Two-electron density-matrix bounds for 2-aminobutadiene (C₄H₇N) with C3–N at 2 Å, (6e, 6o)

The model geometry is C1, with these bond lengths in Å: C1–C2 1.33; C2–C3 1.46; C3–N 1.39; C3–C4 1.34; C1–H1 1.08; C1–H2 1.08; C2–H3 1.08; N–H4 1.01; N–H5 1.01; C4–H6 1.07; C4–H7 1.08. Angles: C3–C2–C1 126°, N–C3–C2 117°, C4–C3–C2 120°, H3–C2–C1 120°, H1–C1–C2 123°, H2–C1–C2 121°, H4–N–C3 115°, H5–N–C3 114°, H6–C4–C3 121°, H7–C4–C3 122°. Dihedrals: N–C3–C2–C1 7°, C4–C3–C2–C1 −170°, C3–C2–C1–H1 1°, H2–C1–C2–C3 180°, H4–N–C3–C2 34°, H5–N–C3–C2 168°, H6–C4–C3–C2 2°, H7–C4–C3–C2 179°, H3–C2–C1–H1 −178°. From there C3–N is set to 2 Å, the pieces moving rigidly. H is the Coulomb Hamiltonian of 6 electrons in the 6 natural orbitals of a singlet CASSCF/6-31G solution, with 16 inner orbitals kept full. This finite model is defined by its integrals in double precision, and its lower bounds say nothing about the continuum.

Orbitals (main atomic weights):
1: π(C–C); C2 2p 35%, C3 2p 28%, C1 2p 20%
2: σ(C3–N); N 2p 52%, C3 2p 32%
3: π(C1–C2, C3–C4); C4 2p 36%, C1 2p 30%, C3 2p 20%
4: π*(C1–C2, C3–C4); C4 2p 33%, C1 2p 29%, C3 2p 21%
5: σ*(C3–N); C3 2p 39%, N 2p 35%
6: π*(C–C); C2 2p 35%, C3 2p 31%, C1 2p 20%

The determinant Φ with occupations |222000⟩ lies at −209.7582 hartree. E is H's lowest singlet eigenvalue, in millihartree (mEh) from there, and −E will be called the correlation energy. How closely does each positivity condition bound E, and what does it forbid?

Energy bounds are rounded outwards (lower ones down, upper ones up). The gaps and percentages that follow come from the printed numbers, and are rounded down where marked ≥.

⟨H⟩ is linear in the one- and two-electron density matrices (the moments), so its minimum under conditions that every state obeys is a lower bound, here certified in interval arithmetic. The minimizing moments are called the optimum. With annihilators a, occupations n = a†a and their total N, ⟨B†B⟩ ≥ 0 for any linear combination B of monomials aa (D), a†a† (Q) or a†a (G). For aaa (T1) or a†aa (T2), the three-electron terms cancel in ⟨B†B + BB†⟩ ≥ 0. The moments are spin-invariant, and obey the sum rules ⟨X(N − 6)⟩ = ⟨XS_z⟩ = 0 for X = 1 or a†a. So the 6 electrons form 6 singlet and 9 triplet pairs, as do the 6 holes. The 372 distinct moments fill blocks of these sizes.
operators | size
D, Q, spin 0 | 21
D, Q, spin 1 | 15
G, spin 0 | 36
G, spin 1 | 36
T1, spin 1/2 | 70
T1, spin 3/2 | 20
T2, spin 1/2 | 216
T2, spin 3/2 | 90

H couples Φ by V = 174 mEh to a function with occupations |202020⟩ that lies Δ = 720 above it, so those two alone reach about Δ/2 − √(V² + Δ²/4) = −40. Full CI (175 singlet functions) gives a state Ψ with the leading weights |222000⟩ 0.852, |202020⟩ 0.044, |121101⟩ 0.035, |220200⟩ 0.031, |022002⟩ 0.0064, |022200⟩ 0.0064 and occupations 1.926, 1.889, 1.875, 0.130, 0.110, 0.070. Ψ proves E ≤ −109.2665 and is numerically exact, so a lower bound's gap to that is its own slack. Among cheaper upper bounds, CISD (55 functions) gives −99.9, CISDT (120 functions) gives −100.3 and CISDTQ (165 functions) gives −109.02.

In the ladder, Pauli caps each spin orbital at one electron. An eigenvalue is the least value of a condition's mean square over B with coefficients of norm 1, and the last column has those below −10⁻⁵ of the next two conditions, at each optimum.
conditions | E ≥ | gap | gap over −E | seconds | eigenvalues
D | −1266 | 1156.7335 | 1059% | 0.1 | Q −1.9, G −5.8
D+Pauli | −993 | 883.7335 | 809% | 0.1 | Q −1.0, G −2.8
DQ | −252.1 | 142.8335 | 131% | 0.2 | G −1.1, T1 −0.33
DG | −116.59 | 7.3235 | 6.7% | 0.3 | Q −0.038, T1 −0.027
DQG | −114.72 | 5.4535 | 5.0% | 0.3 | T1 −0.011, T2 −0.018
DQG+T1 | −110.466 | 1.1995 | 1.1% | 0.6 | T2 −0.0022
DQG+T2 | −109.4483 | 0.1818 | 0.17% | 2.2 | T1 −0.00002
DQG+T1+T2 | −109.4450 | 0.1785 | 0.16% | 2.2 | –

D alone lets orbital 2 [σ(C3–N)] hold 2.89 electrons, and Pauli closes 24% of the D gap.

The D+Pauli optimum violates Q, for example on orbital 2 [σ(C3–N)]. For B = a†₂↑a†₂↓, B†B = (1−n₂↑)(1−n₂↓) = 1 − n₂↑ − n₂↓ + n₂↑n₂↓ has the mean 0.052 in Ψ, but −0.970 in that optimum. In all, Q closes 84% of the D+Pauli gap. Imposing this inequality alone gives E ≥ −848, or 20% of the gain from Q.

The DQ optimum violates G, for example on orbitals 1 [π(C–C)], 2 [σ(C3–N)] and 3 [π(C1–C2, C3–C4)]. Take B₁ = a†₂↑a₁↓ and B₂ = a†₂↑a₃↓.
rounded mean of | Ψ | DQ
B₁†B₁ = n₁↓(1−n₂↑) = n₁↓ − n₁↓n₂↑ | 0.052 | 0.019
B₂†B₂ = (1−n₂↑)n₃↓ = n₃↓ − n₂↑n₃↓ | 0.051 | −0.022
B₁†B₂ = (1 − n₂↑)a†₁↓a₃↓ | 0.001 | −0.087
The last column's −0.022 for B₂ is already impossible, and the cross term makes it worse. For B = B₁ + B₂, ⟨B†B⟩ = 0.019 − 0.022 − 2×0.087 = −0.177, against 0.105 in Ψ. In all, G closes 96% of the DQ gap. Imposing this 2×2 block alone gives E ≥ −251.7, or 0.3% of the gain from G. All of G on these 3 orbitals gives E ≥ −250.9, or 0.9% of that gain.

The DG optimum violates Q, for example on orbitals 1 [π(C–C)], 3 [π(C1–C2, C3–C4)], 4 [π*(C1–C2, C3–C4)] and 6 [π*(C–C)]. Take B₁ = a†₆↑a†₆↓, B₂ = a†₄↑a†₄↓, B₃ = a†₃↑a†₃↓ and B₄ = a†₁↑a†₁↓.
rounded mean of | Ψ | DG
B₁†B₁ = (1−n₆↑)(1−n₆↓) = 1 − n₆↑ − n₆↓ + n₆↑n₆↓ | 0.944 | 0.950
B₂†B₂ = (1−n₄↑)(1−n₄↓) = 1 − n₄↑ − n₄↓ + n₄↑n₄↓ | 0.912 | 0.921
B₃†B₃ = (1−n₃↑)(1−n₃↓) = 1 − n₃↑ − n₃↓ + n₃↑n₃↓ | 0.042 | 0.045
B₄†B₄ = (1−n₁↑)(1−n₁↓) = 1 − n₁↑ − n₁↓ + n₁↑n₁↓ | 0.016 | 0.021
B₁†B₂ = a₆↓a₆↑a†₄↑a†₄↓ = a†₄↑a†₄↓a₆↓a₆↑ | 0.020 | 0.026
B₁†B₃ = a₆↓a₆↑a†₃↑a†₃↓ = a†₃↑a†₃↓a₆↓a₆↑ | −0.071 | −0.079
B₁†B₄ = a₆↓a₆↑a†₁↑a†₁↓ = a†₁↑a†₁↓a₆↓a₆↑ | −0.086 | −0.122
B₂†B₃ = a₄↓a₄↑a†₃↑a†₃↓ = a†₃↑a†₃↓a₄↓a₄↑ | −0.176 | −0.199
B₂†B₄ = a₄↓a₄↑a†₁↑a†₁↓ = a†₁↑a†₁↓a₄↓a₄↑ | −0.081 | −0.089
B₃†B₄ = a₃↓a₃↑a†₁↑a†₁↓ = a†₁↑a†₁↓a₃↓a₃↑ | 0.021 | 0.012
For B = B₁ + B₂ + 4B₃ + 4B₄, the last column gives ⟨B†B⟩ = 0.950 + 0.921 + 16×0.045 + 16×0.021 + 2×0.026 − 8×0.079 − 8×0.122 − 8×0.199 − 8×0.089 + 32×0.012 = −0.549, against 0.184 in Ψ. In all, Q closes 26% of the DG gap. Imposing this 4×4 block alone gives E ≥ −116.36, or 12% of the gain from Q. All of Q on these 4 orbitals gives E ≥ −116.27, or 17% of that gain.

The DQG optimum violates T1, for example on orbitals 1 [π(C–C)], 4 [π*(C1–C2, C3–C4)] and 6 [π*(C–C)]. Take B₁ = a₆↓a₄↑a₁↑ and B₂ = a₆↑a₄↑a₁↓ (braces are anticommutators).
rounded mean of | Ψ | DQG
{B₁†, B₁} = n₁↑n₄↑n₆↓ + (1−n₁↑)(1−n₄↑)(1−n₆↓) = 1 − n₁↑ − n₄↑ − n₆↓ + n₁↑n₄↑ + n₁↑n₆↓ + n₄↑n₆↓ | 0.0151 | 0.0051
{B₂†, B₂} = n₁↓n₄↑n₆↑ + (1−n₁↓)(1−n₄↑)(1−n₆↑) | 0.0024 | 0.0008
{B₁†, B₂} = [n₄↑ + (1−n₄↑)]a†₁↑a†₆↓a₆↑a₁↓ = a†₁↑a†₆↓a₆↑a₁↓ | 0.0038 | 0.0058
In the last column the cross term's size exceeds the Cauchy–Schwarz limit √(0.0051×0.0008) = 0.0020. For B = B₁ − B₂, ⟨B†B + BB†⟩ = 0.0051 + 0.0008 − 2×0.0058 = −0.0057, against 0.0099 in Ψ. In all, T1 closes 78% of the DQG gap. Imposing this 2×2 block alone gives E ≥ −114.64, or 1.9% of the gain from T1. All of T1 on these 3 orbitals gives E ≥ −114.61, or 2.6% of that gain.

The DQG optimum violates T2, for example on orbitals 1 [π(C–C)], 3 [π(C1–C2, C3–C4)], 4 [π*(C1–C2, C3–C4)] and 6 [π*(C–C)]. Take B₁ = a†₁↓a₆↑a₃↑ and B₂ = a†₁↓a₄↑a₁↑.
rounded mean of | Ψ | DQG
{B₁†, B₁} = (1−n₁↓)n₃↑n₆↑ + n₁↓(1−n₃↑)(1−n₆↑) = n₁↓ − n₁↓n₃↑ − n₁↓n₆↑ + n₃↑n₆↑ | 0.0430 | 0.0477
{B₂†, B₂} = n₁↑(1−n₁↓)n₄↑ + (1−n₁↑)n₁↓(1−n₄↑) | 0.0157 | 0.0049
{B₁†, B₂} = [(1−n₁↓) + n₁↓]a†₃↑a†₆↑a₄↑a₁↑ = a†₃↑a†₆↑a₄↑a₁↑ | −0.0224 | −0.0203
In the last column the cross term's size exceeds the Cauchy–Schwarz limit √(0.0477×0.0049) = 0.0153. For B = B₁ + 2B₂, ⟨B†B + BB†⟩ = 0.0477 + 4×0.0049 − 4×0.0203 = −0.0139, against 0.0162 in Ψ. In all, T2 closes 97% of the DQG gap. Imposing this 2×2 block alone gives E ≥ −114.63, or 1.7% of the gain from T2. All of T2 on these 4 orbitals gives E ≥ −113.83, or 17% of that gain.

The DQG+T1 optimum violates T2, for example on orbitals 1 [π(C–C)], 2 [σ(C3–N)], 3 [π(C1–C2, C3–C4)] and 6 [π*(C–C)]. Take B₁ = a†₆↓a₆↑a₃↑, B₂ = a†₁↓a₃↑a₁↑ and B₃ = a†₂↓a₃↑a₂↑.
rounded mean of | Ψ | DQG+T1
{B₁†, B₁} = n₃↑n₆↑(1−n₆↓) + (1−n₃↑)(1−n₆↑)n₆↓ = n₆↓ + n₃↑n₆↑ − n₃↑n₆↓ − n₆↑n₆↓ | 0.01564 | 0.01456
{B₂†, B₂} = n₁↑(1−n₁↓)n₃↑ + (1−n₁↑)n₁↓(1−n₃↑) | 0.00275 | 0.00340
{B₃†, B₃} = n₂↑(1−n₂↓)n₃↑ + (1−n₂↑)n₂↓(1−n₃↑) | 0.00196 | 0.00181
{B₁†, B₂} = −[n₃↑ + (1−n₃↑)]a†₁↓a†₆↑a₆↓a₁↑ = −a†₁↓a†₆↑a₆↓a₁↑ | −0.00377 | −0.00431
{B₁†, B₃} = −[n₃↑ + (1−n₃↑)]a†₂↓a†₆↑a₆↓a₂↑ = −a†₂↓a†₆↑a₆↓a₂↑ | −0.00022 | −0.00048
{B₂†, B₃} = [n₃↑ + (1−n₃↑)]a†₁↑a†₂↓a₂↑a₁↓ = a†₁↑a†₂↓a₂↑a₁↓ | −0.00158 | −0.00207
For B = B₁ + 3B₂ + 3B₃, the last column gives ⟨B†B + BB†⟩ = 0.01456 + 9×0.00340 + 9×0.00181 − 6×0.00431 − 6×0.00048 − 18×0.00207 = −0.00455, against 0.00565 in Ψ. In all, T2 closes 85% of the DQG+T1 gap. Imposing this 3×3 block alone gives E ≥ −110.454, or 1.2% of the gain from T2. All of T2 on these 4 orbitals gives E ≥ −110.442, or 2.4% of that gain.

The optima's moments, here and above, are uncertified. In this selection, n with no arrow counts both spins, and S is an orbital's spin.
rounded mean of | Ψ | DQG+T1+T2 | DQG+T1 | DQG | DQ
n₁ | 1.926 | 1.926 | 1.925 | 1.923 | 1.632
n₂ | 1.889 | 1.888 | 1.886 | 1.884 | 1.604
n₃ | 1.875 | 1.874 | 1.872 | 1.868 | 1.534
n₄ | 0.130 | 0.130 | 0.133 | 0.134 | 0.484
n₅ | 0.110 | 0.111 | 0.113 | 0.115 | 0.398
n₆ | 0.070 | 0.070 | 0.070 | 0.075 | 0.348
a†₅↑a†₅↓a₂↓a₂↑ | −0.214 | −0.214 | −0.216 | −0.218 | −0.216
a†₄↑a†₄↓a₃↓a₃↑ | −0.176 | −0.176 | −0.179 | −0.194 | −0.175
a†₆↑a†₆↓a₁↓a₁↑ | −0.086 | −0.086 | −0.089 | −0.117 | −0.115
S₁·S₃ | −0.027 | −0.027 | −0.026 | −0.017 | 0.052
S₄·S₆ | −0.027 | −0.027 | −0.025 | −0.017 | 0.048

So −109.4450 ≤ E ≤ −109.2665. CISD provably holds at least 99.9/114.72 ≥ 87.0% of the correlation energy by DQG, and 99.9/109.4450 ≥ 91.2% by DQG+T1+T2.